A sum of squares for an Ising model with transverse fields on some sites on an open chain of five sites

Each site has a spin ½ with Pauli matrices X, Y, Z, and a string is a product of these. Enclose the lowest eigenvalue E₀ of
  (a) H = −3Z₁Z₂ − 2Z₂Z₃ − 2Z₃Z₄ − 3Z₄Z₅ − 4X₂ − X₄ − 4X₅
  (b) H = Z₁Z₂ + 2Z₂Z₃ + 2Z₃Z₄ + Z₄Z₅ − 3X₂ − 4X₃ − X₅
  (c) H = −3Z₁Z₂ − 4Z₂Z₃ − 4Z₃Z₄ − 3Z₄Z₅ − 4X₄ − 2X₅

Bounds are rounded outwards (lower ones down, upper ones up). Unless stated otherwise, percentages come from the rounded numbers as printed.

(a) Giving each term its own lowest eigenvalue, E₀ ≥ −19. The aim is to write the energy as a constant plus squares A†A, whose means cannot be negative. In A†A, two strings with real coefficients leave a cross term only if they commute, and a relative factor i reverses that. Take
  A₁ = 2 − 6Z₂Z₃ + 4iY₂Z₃ + 3Z₁Z₃
    A₁†A₁ = 65 − 24Z₂Z₃ + 12Z₁Z₃ − 48X₂ − 36Z₁Z₂
  A₂ = Z₃Z₄ − 2X₄ − 2iZ₃Y₄
    A₂†A₂ = 9 − 4X₄ − 8Z₃Z₄
  A₃ = 3Z₄ − 5Z₅ + 4iY₅
    A₃†A₃ = 50 − 30Z₄Z₅ − 40X₅
Let W = 5A₁†A₁ + 15A₂†A₂ + 6A₃†A₃, and compare it with the energy term by term:
operator | coefficient in W | in 60H
Z₁Z₂ | 5·(−36) = −180 | −180
Z₂Z₃ | 5·(−24) = −120 | −120
Z₃Z₄ | 15·(−8) = −120 | −120
Z₄Z₅ | 6·(−30) = −180 | −180
X₂ | 5·(−48) = −240 | −240
X₄ | 15·(−4) = −60 | −60
X₅ | 6·(−40) = −240 | −240
Z₁Z₃ | 5·12 = 60 | 0
1 | 5·65 + 15·9 + 6·50 = 760 | 0
So 60H = W − 760 − 60Z₁Z₃. As ⟨W⟩ ≥ 0 and no string's mean exceeds 1 in size, E₀ ≥ (−760 − 60)/60 = −41/3 ≥ −13.6667.

For an upper bound, take these blocks side by side (unnormalized, with Z = 1 on ↑):
  3|↑↑↑⟩ + |↑↓↑⟩ on sites 1, 2 and 3, with ⟨X₂⟩ = 3/5, ⟨Z₃⟩ = 1, ⟨Z₁Z₂⟩ = ⟨Z₂Z₃⟩ = 4/5
  6|↑↑⟩ + 3|↑↓⟩ + |↓↑⟩ + |↓↓⟩ on sites 4 and 5, with ⟨X₄⟩ = 18/47, ⟨Z₄⟩ = 43/47, ⟨X₅⟩ = 38/47, ⟨Z₄Z₅⟩ = 27/47
A term's mean is the product of its parts' means in the blocks. This gives ⟨H⟩ = −3·(4/5) − 2·(4/5) − 2·(43/47) − 3·(27/47) − 4·(3/5) − 18/47 − 4·(38/47) = −3189/235 ≤ −13.5702.

Hence −13.6667 ≤ E₀ ≤ −13.5702, a gap of 0.71% of the trial energy's depth below the spectrum's mean (at 0). Numerically (uncertified) E₀ ≈ −13.5823, so the lower bound has 87% of the slack. Of the unrounded lower bound's slack in the ground state, in shares rounded to add up, the squares in turn hold 16%, 63%, 21%, and the leftover terms 0%.

(b) Term by term, E₀ ≥ −14. Take
  A₁ = 3 + 2Z₄Z₅ − 2X₅
    A₁² = 17 + 12Z₄Z₅ − 12X₅
  A₂ = 3 + Z₂Z₃ + Z₃Z₄ − 2X₃
    A₂² = 15 + 6Z₂Z₃ + 6Z₃Z₄ − 12X₃ + 2Z₂Z₄
  A₃ = 10 + 3Z₁Z₂ − 9X₂ − 2Z₂Z₄
    A₃² = 194 + 60Z₁Z₂ − 180X₂ − 40Z₂Z₄ − 12Z₁Z₄
Let W = 5A₁² + 20A₂² + A₃²:
operator | in W | in 60H
Z₁Z₂ | 60 | 60
Z₂Z₃ | 20·6 = 120 | 120
Z₃Z₄ | 20·6 = 120 | 120
Z₄Z₅ | 5·12 = 60 | 60
X₂ | −180 | −180
X₃ | 20·(−12) = −240 | −240
X₅ | 5·(−12) = −60 | −60
Z₂Z₄ | 20·2 − 40 = 0 | 0
Z₁Z₄ | −12 | 0
1 | 5·17 + 20·15 + 194 = 579 | 0
So 60H = W − 579 + 12Z₁Z₄. Thus E₀ ≥ (−579 − 12)/60 = −9.85.

For an upper bound, take these blocks side by side:
  |↓⟩ on site 1, with ⟨Z₁⟩ = −1
  3|↑↑↑⟩ + 6|↑↓↑⟩ + 2|↓↑↑⟩ + 3|↓↓↑⟩ on sites 2, 3 and 4, with ⟨X₂⟩ = ⟨X₃⟩ = 24/29, ⟨Z₂⟩ = 16/29, ⟨Z₄⟩ = 1, ⟨Z₂Z₃⟩ = −11/29, ⟨Z₃Z₄⟩ = −16/29
  |↑⟩ + 2|↓⟩ on site 5, with ⟨X₅⟩ = 4/5, ⟨Z₅⟩ = −3/5
This gives ⟨H⟩ = (−1)·(16/29) + 2·(−11/29) + 2·(−16/29) − 3/5 − 3·(24/29) − 4·(24/29) − 4/5 = −1393/145 ≤ −9.6068.

Hence −9.85 ≤ E₀ ≤ −9.6068, a gap of 2.5% of the trial energy's depth below the spectrum's mean (at 0). Numerically E₀ ≈ −9.6493, so the lower bound has 83% of the slack. The squares hold 1%, 65%, 34%, and the leftover terms 0%.

(c) Term by term, E₀ ≥ −20. Take
  A₁ = 7 − 5Z₃Z₄ − Z₄Z₅ − 5X₄ − iY₄Z₅ + Z₃Z₅
    A₁†A₁ = 102 − 72Z₃Z₄ − 34Z₄Z₅ − 68X₄ + 24Z₃Z₅
  A₂ = 10 − 3Z₄Z₅ − 6X₅ − 4Z₃Z₅
    A₂² = 161 − 60Z₄Z₅ − 120X₅ − 80Z₃Z₅ + 24Z₃Z₄
Let W = 7A₁†A₁ + 2A₂²:
operator | in W | in 120H
Z₁Z₂ | 0 | −360
Z₂Z₃ | 0 | −480
Z₃Z₄ | 7·(−72) + 2·24 = −456 | −480
Z₄Z₅ | 7·(−34) + 2·(−60) = −358 | −360
X₄ | 7·(−68) = −476 | −480
X₅ | 2·(−120) = −240 | −240
Z₃Z₅ | 7·24 + 2·(−80) = 8 | 0
1 | 7·102 + 2·161 = 1036 | 0
So 120H = W − 1036 − 360Z₁Z₂ − 480Z₂Z₃ − 24Z₃Z₄ − 2Z₄Z₅ − 4X₄ − 8Z₃Z₅. Thus E₀ ≥ (−1036 − 360 − 480 − 24 − 2 − 4 − 8)/120 = −15.95.

For an upper bound, take these blocks side by side:
  |↑↑⟩ on sites 1 and 2, with ⟨Z₂⟩ = ⟨Z₁Z₂⟩ = 1
  3|↑↑⟩ + |↑↓⟩ on sites 3 and 4, with ⟨Z₃⟩ = 1, ⟨X₄⟩ = 3/5, ⟨Z₄⟩ = ⟨Z₃Z₄⟩ = 4/5
  3|↑⟩ + |↓⟩ on site 5, with ⟨X₅⟩ = 3/5, ⟨Z₅⟩ = 4/5
This gives ⟨H⟩ = −3 − 4 − 4·(4/5) − 3·(4/5)·(4/5) − 4·(3/5) − 2·(3/5) = −15.72.

Hence −15.95 ≤ E₀ ≤ −15.72, a gap of 1.5% of the trial energy's depth below the spectrum's mean (at 0). Numerically E₀ ≈ −15.8309, so the lower bound has 52% of the slack. The squares hold 6%, 30%, and the leftover terms 64%.